A moment hierarchy for spins 1 on a 17-site fragment of the face-centred cubic lattice

All 17 sites have spin s = 1. H = Σ J Sᵢ·Sⱼ over 24 bonds:
J = 1 on 1–6, 1–8, 2–5, 2–6, 3–12, 3–13, 4–10, 4–12, 5–6, 5–15, 6–8, 6–14, 6–15, 7–9, 8–9, 8–14, 9–10, 9–11, 10–12, 10–17, 12–13, 12–16, 12–17, 13–16
It has 1.3×10⁸ states and 64 site symmetries. Enclose its ground-state energy E₀.

Bounds are rounded outwards (lower ones down, upper ones up). Gaps and percentages come from the printed bounds.

Luttinger–Tisza. As a matrix, J + diag(μ) ⪰ 0 for μ = 2 on {1,2,3,4,6,8,10,12,14,15,16,17}, 1 on {5,7,11,13} and 4 on {9}. Then H + ½Σ μSᵢ² is a sum of squares, and E₀ ≥ −½Σ μ s(s+1) = −½(12×2×2 + 4×1×2 + 4×2) ≥ −32.000. With s² instead, unentangled states have ⟨H⟩ ≥ −16.000.

Or split H into solvable pieces and their symmetry images, and add up the minima. S(A) sums the spins on the sites A:
  0.5 S₆·S(1,2,14,15) ≥ −0.5×1×(4 + 1) = −2.5; likewise S₁₂·S(3,4,16,17)
  S₉·S(7,8,10,11) ≥ −1×(4 + 1) = −5
  0.25 S(1,6,8)² ≥ 0; likewise S(4,10,12)², S(6,8,14)² and S(10,12,17)²
  0.25 S(2,5,6)² ≥ 0; likewise S(3,12,13)², S(5,6,15)² and S(12,13,16)²
  0.5 S₅·S(2,15) ≥ −0.5×1×(2 + 1) = −1.5; likewise S₁₃·S(3,16)
  0.5 S₈·S(1,14) ≥ −0.5×1×(2 + 1) = −1.5; likewise S₁₀·S(4,17)
Pairs in several pieces get their full J: 2×0.5 = 1 on 1–6, 1–8, 2–5, 2–6, 5–6, 6–8 (and pairs equivalent by symmetry). Subtract the squares' s(s+1) terms, 6×2 = 12. So E₀ ≥ −2×2.5 − 5 − 2×1.5 − 2×1.5 − 12 = −28. Luttinger–Tisza's optimum would make S₉·S(7,8,10,11) ≈ −8.0, below its minimum.

Matrix-product states of spin 1 keeping 10, 30 and 100 multiplets (2 s) certify E₀ ≤ −22.441, −22.449 and −22.449. From below, minimize ⟨H⟩ over moments that obey ⟨O†O⟩ ≥ 0 for O in a growing span of operators, and two commutator conditions that any ground state meets. Quadratics are Sᵢ·Sⱼ, Sᵢ×Sⱼ and the symmetric traceless tensors SᵢᵃSⱼᵇ (also with i = j). Gaps are relative to the best trial energy, −22.449:
  the identity and the 17 spins, which is Luttinger–Tisza with the best μ (39 moments, <0.1 s): E₀ ≥ −32.000, gap 43%
  + quadratics on the 24 bonds (301 moments, 0.1 s): E₀ ≥ −23.285, gap 3.7%
  + quadratics on 58 pairs within distance 2 (839 moments, 0.6 s): E₀ ≥ −22.593, gap 0.64%
  + quadratics on all 136 pairs (1521 moments, 4 s): E₀ ≥ −22.563, gap 0.51%
  + ⟨[H, Sᵢ·Sⱼ×Sₖ]⟩ = 0 (1521 moments, 4 s): E₀ ≥ −22.553, gap 0.46%
  + ⟨[O†, [H, O]]⟩ ≥ 0 (1521 moments, 10 s): E₀ ≥ −22.541, gap 0.41%
  + Sᵢ(Sⱼ·Sₖ) and Sᵢ·Sⱼ×Sₖ on connected sites (3803 moments, 31 s): E₀ ≥ −22.465, gap 0.071%
So −1.3215 ≤ E₀/17 ≤ −1.3205. Entanglement gains at least −16 + 22.449 = 6.449, and the enclosure's width, 0.016, is 0.25% of that.

The quadratics gain 9.437 in reaching −22.563. That bound falls to −23.345 (8% of the gain lost) without Sᵢ·Sⱼ, falls to −26.489 (42% of the gain lost) without Sᵢ×Sⱼ and barely changes without the tensors.

Uncertified mean ⟨Sᵢ·Sⱼ⟩ in the last relaxation (trial state in brackets), for 42 of the 136 pairs:
  distance 1: −1.142 (−1.144) on 4 pairs like 1–6, −1.383 (−1.383) on 4 pairs like 1–8, −1.500 (−1.500) on 4 pairs like 2–5, −1.150 (−1.148) on 4 pairs like 2–6, 0.766 (0.765) on 2 pairs like 5–6, 0.727 (0.732) on 2 pairs like 6–8, −1.336 (−1.334) on 2 pairs like 7–9
  distance 2: 0.632 (0.633) on 8 pairs like 1–2
  distance 3: −0.977 (−0.971) on 8 pairs like 1–7
  distance 4: 0.648 (0.645) on 4 pairs like 1–4
The pieces' gap of 25% arises as the trial state's unrounded correlations give 0.5 S₆·S(1,2,14,15) ≈ −2.29 against −2.5, S₉·S(7,8,10,11) ≈ −4.74 against −5, 0.25 S(1,6,8)² ≈ 0.60 against 0, 0.25 S(2,5,6)² ≈ 0.56 against 0 and 0.5 S₈·S(1,14) ≈ −1.38 against −1.5. Any other piece is within 0.01 of its minimum.

With ⟨H⟩ at most the trial energy, quadratics and commutators certify that in any ground state ⟨Sᵢ·Sⱼ⟩, averaged over the 2 pairs like 5–6, is in [0.547, 0.831], out of [−2, 1]. Likewise 0.1 ≤ S(S+1) ≤ 6, so the total spin is between 1 and 2.